Pairing of 20 active spin-½ fermions in momentum shells of a periodic square: quasi-spin bounds

Above three frozen levels, the model keeps four levels at ε = 0, 1, 4, 5 (in model units), with room for Ω = 4, 8, 4, 4 time-reversed pairs. All 20 spin-½ fermions are paired (seniority 0). With p_j pairs in level j, and S₊ = Σ S_j₊ creating a pair in any state,
H = 2 p₂ + 8 p₃ + 10 p₄ − G S₊S₋, G = 1.5.
Bound the lowest energy E in this sector.

Bounds are rounded outwards (lower ones down, upper ones up), and the terms that go into them to the safe side. Gaps come from the printed numbers, unless stated otherwise.

The levels are quasi-spins 2, 4, 2, 2, with S_j₊S_j₋ = p_j(Ω_j − p_j + 1). The Fermi sea p = (4, 6, 0, 0) gives E ≤ 12 − 1.5·(4·1 + 6·3) = −21. The total quasi-spin is ≤ 10, so its Casimir gives S₊S₋ ≤ 10·11 = 110 and E ≥ 12 − 1.5·110 = −153. The state φ that attains 110 fills each level to 1/2, and has energy (1/2)·88 − 165 ≤ −121.0.

Cauchy–Schwarz. With weights w = 0.21, 0.37, 0.21, 0.21 of sum 1, S₊S₋ ≤ Σ S_j₊S_j₋/w_j, so H ≥ Σ f_j(p_j) with convex f_j:
f₁ = −(1.5/0.21) p(5 − p), increments −28.6, −14.3, 0, 14.3
f₂ = 2 p − (1.5/0.37) p(9 − p), increments −30.4, −22.3, −14.2, −6.1, 2.0, 10.1, 18.2, 26.3
f₃ = 8 p − (1.5/0.21) p(5 − p), increments −20.6, −6.3, 8.0, 22.3
f₄ = 10 p − (1.5/0.21) p(5 − p), increments −18.6, −4.3, 10.0, 24.3
The 10 smallest increments end at −4.3 (next: 0) and give p = (2, 4, 2, 2), so E ≥ −42.86 − 73.09 − 26.86 − 22.86 ≥ −165.7.

Schur complement. The state φ draws 10 of 20 places without replacement, so its energy variance is (10·10/19)·[688/20 − (88/20)²] ≤ 79.16. Orthogonal to φ the quasi-spin is ≤ 9, so S₊S₋ ≤ 9·10 and H ≥ 12 − 1.5·90 = −123. The lower root of (−121 − E)(−123 − E) = 79.16 gives E ≥ −131.0.

Barta. No off-diagonal element of H is positive, so E is at least the least local energy Hψ/ψ of any ψ > 0. With the amplitude Π x_j^p_j on each placement of the 10 pairs, Hψ/ψ = Σ 2ε_j p_j − G[10 + (Σ p_j/x_j)(Σ (Ω_j − p_j) x_j)]. For x = 1, 0.94, 0.76, 0.73, the five lowest of the 117 fillings p and the highest are
(4, 2, 4, 0): 36 − 1.5·(10 + 11.3909·8.56) ≥ −125.26
(3, 3, 4, 0): 38 − 1.5·(10 + 11.4547·8.62) ≥ −125.11
(0, 2, 4, 4): 76 − 1.5·(10 + 12.8703·9.64) ≥ −125.11
(4, 6, 0, 0): 12 − 1.5·(10 + 10.383·7.84) ≥ −125.11
(1, 1, 4, 4): 74 − 1.5·(10 + 12.8065·9.58) ≥ −125.03
(0, 6, 0, 4): 52 − 1.5·(10 + 11.86244·8.92) ≥ −121.72
So E ≥ −125.26.

Two-level pieces. Write H as a sum of three pieces, each with one step of the spectrum and a share of G, so that E is at least the sum of their minima. With q pairs above level k, a piece is tridiagonal in q, for two quasi-spins that Perron–Frobenius makes maximal.
k | piece | quasi-spins | q | lowest ≥
1 | 2 q − 0.255 S₊S₋ | 2, 8 | 6 to 10 | −12.700
2 | 6 q − 0.99 S₊S₋ | 6, 4 | 0 to 8 | −87.195
3 | 2 q − 0.255 S₊S₋ | 8, 2 | 0 to 4 | −24.700
Piece 1 has diagonal (−5.85, −5.38, −3.89, −1.38, 2.15) and off-diagonal −0.255·(√280, √432, √432, √280). Shifted by 12.700, its pivots are 6.85, 4.66, 2.78, 1.23, 0.072 > 0.
Piece 3 has diagonal (−17.85, −17.38, −15.89, −13.38, −9.85) and off-diagonal −0.255·(√280, √432, √432, √280). Shifted by 24.700, its pivots are 6.85, 4.66, 2.78, 1.23, 0.072 > 0.
Summing all three, E ≥ −124.60.

The projected BCS state (S₁₊ + 0.94 S₂₊ + 0.76 S₃₊ + 0.72 S₄₊)¹⁰|0⟩/10! has a squared norm of about 12074, the t¹⁰ coefficient of (1 + t)⁴ (1 + 0.8836 t)⁸ (1 + 0.5776 t)⁴ (1 + 0.5184 t)⁴. It has ⟨p⟩ ≈ 2.30, 4.35, 1.73, 1.62 and, from unrounded values, Σ 2ε_j⟨p_j⟩ ≤ 38.7147 and ⟨S₊S₋⟩ ≥ 108.22975, so E ≤ 38.7147 − 1.5·108.22975 ≤ −123.629. Barta's least and greatest local energies Hψ/ψ for a converged ψ > 0 (117 components, 9 ms) give −123.634 ≤ E ≤ −123.633, with ⟨p⟩ ≈ 2.31, 4.34, 1.75, 1.61. That upper bound is a gain of 102.633 on the sea, of which this projected state misses 0.0039%.

The column G = 1.5 gives the gap from each lower bound above to −123.633, as a share of that gain. The other two use their own gains, and retuned, unrounded bounds.
method | G = 0.375 | G = 1.5 | G = 6 | time
Casimir | 194% | 29% | 6.3% | <1 ms
Cauchy–Schwarz | 83% | 41% | 36% | 20 ms
Schur | 153% | 7.2% | 0.046% | <1 ms
Barta | 30% | 1.6% | 0.078% | 40 ms
two-level pieces | 24% | 0.94% | 0.049% | 20 ms